How a Zeeman field on H polarizes the rest of HBCl⁺

HBCl⁺ is linear, in the order H–B–Cl along z. It has B–H = 1.19 Å and B–Cl = 1.60 Å. Ĥ is the Coulomb Hamiltonian of 10 electrons (12 more are frozen) in 9 orbitals: 5σ² 6σ² 7σ² 2π⁴ of Hartree–Fock (RHF) in cc-pVDZ, and the 4 virtual combinations closest to the STO-3G space. Its rounded integrals define a finite-basis problem, not the continuum one. Energies are in Eh, with totals counted from E(RHF) = −484.468 Eh. The Fock levels are 5σ −1.457 (79% on Cl), 6σ −0.973 (45% on Cl), 7σ −0.893 (40% on B), 2π −0.797 (87% on Cl), 3π −0.125 (88% on B), 8σ 0.076 (52% on B) and 9σ 0.497 (50% on B). Percentages are uncertified weights of orbitals on atoms and, below, of vectors in excitations i → a of the RHF determinant (only the largest are listed).

ψ is the lowest of 1436 ¹A₁ states (in C₂v), with energy E₀. Let O_b be the valence spin S_z on atom b, in Löwdin-orthogonalized projections of the valence STO-3G functions. Adding −εO_a to Ĥ, where a is H, changes ⟨O_b⟩ by εR_b to first order. Bound R_b, first when b is Cl. Bounds are rounded outwards. Widths are taken from the printed bounds; other table entries, intermediate steps and diagnostics use unrounded values.

As an exception, the self-response's ratio to the uncoupled one comes from the printed numbers. Its range is rounded outwards.

R_b = 2⟨f|K⁻¹|g⟩, where K = Ĥ − E₀, and f and g are O_aψ and O_bψ, both triplets. An untimed diagonalization, then verified, supplies ψ and the gap in K ⪰ Δ for each symmetry in which f has a part:
symmetry | states | lowest state | Δ | f consists of | ‖f‖ | ‖g‖ | ⟨f, g⟩
³A₁ | 1880 | 92% 2π → 3π | 0.285 | 33% 7σ → 9σ and 25% 7σ → 8σ | 0.3811 | 0.535 | 0.0038

For any x and y, with residuals r = f − Kx and s = g − Ky, J = ⟨f, y⟩ + ⟨x, s⟩ is off by ⟨r|K⁻¹|s⟩. As ‖2K⁻¹ − 1/Δ‖ ≤ 1/Δ, R_b lies in 2J + (⟨r, s⟩ ± ‖r‖‖s‖)/Δ (Barnsley–Robinson). With x = y = 0 this is (0.003812 ± 0.3811×0.5350)/0.285 ≈ [−0.71, 0.73]. Taking x = f/ω, with f's mean excitation energy ω = 0.642, and y likewise, gives 0.0307 + (−0.007250 ± 0.1236×0.3781)/0.285 ≈ [−0.16, 0.17]. Later rows make J stationary in larger spaces: the span of O_cψ over all atoms c, or excitations of the determinant. Widths are relative to the uncertified R_b = 0.0362.
x and y | dimension | ms | 2J | centre shift | ± | R_b | relative width | R_a
x = y = 0 | 0 | 9 | 0 | 0.013 | 0.715 | [−0.71, 0.73] | 3980% | [0.00, 1.02]
x ∝ f, y ∝ g | 1 | 18 | 0.031 | −0.025 | 0.164 | [−0.16, 0.17] | 912% | [0.45, 0.56]
span of all O_cψ | 2 | 15 | 0.031 | −0.015 | 0.162 | [−0.15, 0.18] | 912% | [0.45, 0.56]
singles | 8 | 38 | 0.022 | 0.033 | 0.38 | [−0.33, 0.44] | 2130% | [0.42, 0.78]
up to doubles | 73 | 49 | 0.025 | 0.035 | 0.291 | [−0.24, 0.36] | 1660% | [0.43, 0.80]
up to triples | 373 | 45 | 0.0354 | 0.0046 | 0.0377 | [0.002, 0.078] | 210% | [0.488, 0.523]
up to quadruples | 972 | 79 | 0.036 | 0.001 | 0.0055 | [0.031, 0.043] | 33% | [0.4906, 0.4972]
up to quintuples | 1568 | 160 | 0.03617 | 0.0002 | 0.00089 | [0.0354, 0.0373] | 5.2% | [0.4911, 0.4925]

The 2 vectors made from the correlated ψ give an interval 1.8 times narrower than the 73 excitations of the determinant.

For all atoms, beside the uncertified sum over uncoupled RHF orbitals:
b | bonds from H | ⟨f, g⟩ | uncoupled | x ∝ f, y ∝ g | span of all O_cψ | up to quintuples | first of all the trial spaces to fix the sign
H | 0 | 0.1452 | 0.203 | [0.45, 0.56] | [0.45, 0.56] | [0.4911, 0.4925] | x ∝ f, y ∝ g
B | 1 | −0.1490 | −0.200 | [−0.69, −0.35] | [−0.69, −0.35] | [−0.5295, −0.5269] | x ∝ f, y ∝ g
Cl | 2 | 0.0038 | −0.004 | [−0.16, 0.17] | [−0.15, 0.18] | [0.0354, 0.0373] | up to triples

The signs provably alternate with the number of bonds. The uncoupled estimate has the wrong sign at Cl. By the best bounds on R_a, the self-response is 2.41 to 2.43 times the uncoupled one.